The scattering length of the tail (r² − 1)²/r¹⁰ outside a hard core in the s wave, bounded by its Born series

In the continuum in three dimensions, H = −∇² + g v(r) (ħ = 1, mass ½), with v(r) = (r² − 1)²/r¹⁰ outside a hard core at r = 1, where the wavefunction vanishes. At zero energy and ℓ = 0 the radial function R approaches 1 − a/r. How tightly do N Born terms confine a at g = −70 and g = 120, and what changes with ℓ = 1?

Bounds are rounded outwards (lower ones down, upper ones up), as is the limit on the eigenvalues x, but coefficients in formulas go to the nearest. Percentages, except shares of μ, come from the printed numbers.

Expand r R = Σ(−g)ⁿfₙ from the free solution f₀ = r − 1. Later orders are bounded and solve −fₙ₊₁″ = v fₙ with fₙ₊₁(1) = 0. Then a = 1 + m₀g − m₁g² + m₂g³ − …, with mₙ = fₙ₊₁(∞).

v f₀ = 1/r⁵ − 1/r⁶ − 2/r⁷ + 2/r⁸ + 1/r⁹ − 1/r¹⁰
f₁ = 23/1260 − 1/(12r³) + 1/(20r⁴) + 1/(15r⁵) − 1/(21r⁶) − 1/(56r⁷) + 1/(72r⁸)
m₀ = 23/1260 ≈ 0.01825397
v f₁ = 23/(1260r⁶) − 23/(630r⁸) − 1/(12r⁹) + 43/(630r¹⁰) + 7/(30r¹¹) − 31/(210r¹²) − 197/(840r¹³) + 401/(2520r¹⁴) + 43/(420r¹⁵) − 19/(252r¹⁶) − 1/(56r¹⁷) + 1/(72r¹⁸)
f₂ = 105361/593762400 − 23/(25200r⁴) + 23/(26460r⁶) + 1/(672r⁷) − 43/(45360r⁸) − 7/(2700r⁹) + 31/(23100r¹⁰) + 197/(110880r¹¹) − 401/(393120r¹²) − 43/(76440r¹³) + 19/(52920r¹⁴) + 1/(13440r¹⁵) − 1/(19584r¹⁶)
m₁ = 105361/593762400 ≈ 0.0001774464
m₂ ≈ 1.984004×10⁻⁶, m₃ ≈ 2.256634×10⁻⁸, m₄ ≈ 2.573824×10⁻¹⁰, m₅ ≈ 2.937011×10⁻¹², m₆ ≈ 3.351736×10⁻¹⁴

These are moments of a positive measure μ on the eigenvalues x of the Birman–Schwinger kernel K = √v (−∇²)⁻¹ √v, and a − 1 = ∫ g dμ/(1 + gx). Here Tr K = 41/2520 ≈ 0.016270 and Tr K² = 261773/1929727800 ≈ 0.00013565, which exceeds each x², so 0 < x < 1/85. For g > −85, Jensen's inequality for dμ shows that 1 + (23g/1260)/(1 + 0.00972098g) is below a for repulsion and above it for attraction. For x dμ it gives a ≤ 1 + 23g/1260 − 0.000177446g²/(1 + 0.0111809g). For (1 − 85x)dμ, whose mean is (m₁ − 85m₂)/(m₀ − 85m₁) ≈ 0.00277704, it gives a ≥ 1 + 0.00415082g/(1 + 0.00277704g) + 0.0141032g/(1 + g/85). With m₀m₂ − m₁² ≈ 4.7287×10⁻⁹, m₀m₃ − m₁m₂ ≈ 5.9871×10⁻¹¹ and m₁m₃ − m₂² ≈ 6.8044×10⁻¹⁴, the two-point Gauss rule sharpens the first formula to 1 + (23g/1260 + 0.0000536691g²)/(1 + 0.0126611g + 0.0000143894g²). Decimals are shown rounded, while these formulas, the Born sums and the bounds use unrounded ones. The tables use such rules for N moments, fixing nodes at the ends of the range as needed (Radau, Lobatto), and gaps are relative to a − 1 as found by direct integration.

At g = −70 the sector has no bound state, since 70 < 85:
N | Born sum | lower | upper | gap
1 | −0.2778 | −6.25 | −0.27 | 108%
2 | −1.147 | −5.21 | −2.99 | 40%
3 | −1.828 | −4.96 | −4.27 | 12%
4 | −2.370 | −4.79 | −4.508 | 5.1%
5 | −2.802 | −4.562 | −4.51953 | 0.77%
6 | −3.148 | −4.5222 | −4.520026 | 0.039%
7 | −3.424 | −4.520086 | −4.52003679 | 0.00089%
Direct integration (uncertified) gives −4.52003703, so the four-term sum misses by 39% and the Gauss rule by 0.22%.

At g = 120 the series diverges, its radius being below m₀/m₁ ≈ 102.9:
N | Born sum | lower | upper | gap
1 | 3.190 | 1.90 | 3.20 | 120%
2 | 0.6352 | 2.011 | 2.131 | 11%
3 | 4.064 | 2.075 | 2.100 | 2.3%
4 | −0.6157 | 2.08683 | 2.0919 | 0.47%
5 | 5.789 | 2.08714 | 2.087523 | 0.035%
6 | −2.981 | 2.0874815 | 2.087505 | 0.0022%
Direct integration (uncertified) gives 2.0874829, so the upper bound has 87% of the slack at N = 4.

With ℓ = 1, R approaches r − a/r², r²R = Σ(−g)ⁿfₙ, f₀ = r³ − 1 and −fₙ₊₁″ + 2fₙ₊₁′/r = v fₙ with fₙ₊₁(1) = 0:
v f₀ = 1/r³ − 2/r⁵ − 1/r⁶ + 1/r⁷ + 2/r⁸ − 1/r¹⁰
f₁ = 6397/41580 − 1/(4r) + 1/(9r³) + 1/(28r⁴) − 1/(40r⁵) − 1/(27r⁶) + 1/(88r⁸)
m₀ = 6397/41580 ≈ 0.1538480
m₁ ≈ 0.0003778329, m₂ ≈ 2.040860×10⁻⁶, m₃ ≈ 1.197407×10⁻⁸
Now Tr K = 167/16632 ≈ 0.010041 and Tr K² ≈ 0.000039160, so 0 < x < 1/159. For g > −159, 1 + 0.103096g/(1 + 0.000568783g) + 0.0507518g/(1 + g/159) ≤ a ≤ 1 + 6397g/41580 − 0.000377833g²/(1 + 0.00540149g). At g = −70 that is −12.863 ≤ a ≤ −12.746, around the integrated −12.8150, a gap of 0.85% instead of 12%. The Gauss rule 1 + (6397g/41580 + 0.000584553g²)/(1 + 0.00625543g + 2.09719×10⁻⁶ g²) gives a ≤ −12.8104. Numerically, the largest x is 1/166.8 instead of 1/87.62, and its share of μ 36% instead of 83%.